A waveguide of width 3 with three bulges

x | 0 | 2 | 4 | 10 | 12 | 15 | 18 | 20 | 24 | 26 | 28 | 32 | 36
ceiling | 3 | 4 | 6 | 4 | −1 | 2 | 4 | 5 | 2 | 1 | −2 | 0 | 0
floor | 0 | −1 | 0 | 0 | −2 | −1 | 0 | −1 | −3 | −3 | −4 | −4 | −3

Two hard walls run straight between these heights, and level beyond them. Bound the eigenvalues λₙ of −∇² below the continuum.

Bounds are rounded outwards (lower ones down, upper ones up), and all levels with the potential V are rounded down. Gaps and percentages come from the printed numbers.

The continuum's edge is π²/9 = 1.096623. A cross-section of width w costs at least V = π²/w², so the lowest level of −f″ + Vf is a lower bound. Trial states f(x) times the local transverse ground state instead see W = V + (π²(a² + ab + b²)/3 + (a − b)²/4)/w², where a and b are the floor's and ceiling's slopes. So every level of −f″ + Wf is an upper bound (Born–Huang).

x | w | a, b | Ww²
0 to 2 | 3 to 5 | −1/2, 1/2 | 13π²/12 + 1/4 = 10.94
2 to 4 | 5 to 6 | 1/2, 1 | 19π²/12 + 1/16 = 15.69
4 to 10 | 6 to 4 | 0, −1/3 | 28π²/27 + 1/36 = 10.26
10 to 12 | 4 to 1 | −1, −5/2 | 17π²/4 + 9/16 = 42.51
12 to 15 | 1 to 3 | 1/3, 1 | 40π²/27 + 1/9 = 14.73
15 to 18 | 3 to 4 | 1/3, 2/3 | 34π²/27 + 1/36 = 12.46
18 to 20 | 4 to 6 | −1/2, 1/2 | 13π²/12 + 1/4 = 10.94
20 to 24 | 6 to 5 | −1/2, −3/4 | 67π²/48 + 1/64 = 13.79
24 to 26 | 5 to 4 | 0, −1/2 | 13π²/12 + 1/16 = 10.75
26 to 28 | 4 to 2 | −1/2, −3/2 | 25π²/12 + 1/4 = 20.81
28 to 32 | 2 to 4 | 0, 1/2 | 13π²/12 + 1/16 = 10.75
32 to 36 | 4 to 3 | 1/4, 0 | 49π²/48 + 1/64 = 10.09

At the energy edge − κ², the solution that decays on the left starts with f′/f = κ. By Sturm, a level lies lower exactly if f has a node or ends with f′/f < −κ. In unit steps, integrate with each step's least V at κ = 0.84, and with its largest W at κ = 0.75. The integration carries unrounded values.

to x | w there | least V | f′/f | largest W | f′/f
1 | 4 | 0.617 | 0.589 | 1.216 | 0.811
2 | 5 | 0.395 | 0.373 | 0.684 | 0.538
3 | 11/2 | 0.326 | 0.222 | 0.628 | 0.413
4 | 6 | 0.274 | 0.082 | 0.519 | 0.281
5 | 17/3 | 0.274 | −0.037 | 0.320 | 0.038
6 | 16/3 | 0.307 | −0.128 | 0.361 | −0.140
7 | 5 | 0.347 | −0.198 | 0.411 | −0.316
8 | 14/3 | 0.395 | −0.242 | 0.471 | −0.560
9 | 13/3 | 0.453 | −0.238 | 0.547 | −1.240
10 | 4 | 0.526 | −0.141 | 0.641 | node
11 | 5/2 | 0.617 | 0.080 | 6.801 | –
12 | 1 | 1.579 | 0.896 | 42.508 | –
13 | 5/3 | 3.553 | 1.745 | 14.733 | –
14 | 7/3 | 1.813 | 1.234 | 5.304 | –
15 | 3 | 1.097 | 0.902 | 2.706 | –
16 | 10/3 | 0.888 | 0.749 | 1.384 | –
17 | 11/3 | 0.734 | 0.632 | 1.121 | –
18 | 4 | 0.617 | 0.530 | 0.926 | –
19 | 5 | 0.395 | 0.349 | 0.684 | –
20 | 6 | 0.274 | 0.167 | 0.438 | –
21 | 23/4 | 0.274 | 0.038 | 0.417 | –
22 | 11/2 | 0.299 | −0.055 | 0.456 | –
23 | 21/4 | 0.326 | −0.128 | 0.500 | –
24 | 5 | 0.358 | −0.186 | 0.552 | –
25 | 9/2 | 0.395 | −0.223 | 0.531 | –
26 | 4 | 0.487 | −0.165 | 0.672 | –
27 | 3 | 0.617 | 0.053 | 2.312 | –
28 | 2 | 1.097 | 0.603 | 5.203 | –
29 | 5/2 | 1.579 | 1.021 | 2.689 | –
30 | 3 | 1.097 | 0.871 | 1.721 | –
31 | 7/2 | 0.806 | 0.699 | 1.195 | –
32 | 4 | 0.617 | 0.551 | 0.878 | –
33 | 15/4 | 0.617 | 0.503 | 0.718 | –
34 | 7/2 | 0.702 | 0.539 | 0.824 | –
35 | 13/4 | 0.806 | 0.613 | 0.955 | –
36 | 3 | 0.934 | 0.707 | 1.121 | –

The first ends above −0.84 with no node, so no level is below 0.3910. The second has a node, so λ₁ ≤ 0.5342. These and finer steps give these levels, where with V only the first is a bound:

step | levels with V | with W
1 | 0.3991, 0.4028, 0.6470, 0.6538, 0.8258, 0.9374, 0.9457 | 0.5261, 0.5860, 0.8805, 0.9102, 1.0005
1/4 | 0.4194, 0.4236, 0.6868, 0.6972, 0.8725, 0.9980, 1.0081 | 0.4969, 0.5497, 0.8195, 0.8481, 0.9402
1/32 | 0.4261, 0.4304, 0.6997, 0.7112, 0.8876, 1.0168, 1.0274 | 0.4894, 0.5405, 0.8041, 0.8324, 0.9243, 1.096096

Cutting off a lead 1.5 widths down with a Robin wall of coefficient κ leaves a tail that costs at least its threshold minus κ². So λₙ is at least the smaller of that and the cut region's n-th level, which finite elements bound by Lehmann–Goerisch. The same functions, with tails that decay at the rate κ, give upper bounds. Binding is the edge minus the upper bound.

n | κ | lower | upper | binding/edge | gap/binding
1 | 0.7936 | 0.466635 | 0.466637 | 57.4% | 0.00032%
2 | 0.7598 | 0.519071 | 0.519073 | 52.7% | 0.00035%
3 | 0.5752 | 0.765657 | 0.765659 | 30.2% | 0.00060%
4 | 0.5703 | 0.771257 | 0.771259 | 29.7% | 0.00061%
5 | 0.4212 | 0.919141 | 0.919142 | 16.2% | 0.00056%
6 | 0.1974 | 1.05763 | 1.05764 | 3.55% | 0.026%

Neumann cuts at x = 0 and 36 leave level 7 at or above 1.125, so exactly six levels lie below the edge. Of the binding energies of the first six, in steps of 1/32, V gives 106%, 115%, 120%, 118%, 118% and 205%, and W gives 96%, 96%, 88%, 81%, 97% and 1%. The stepped V also has one spurious level.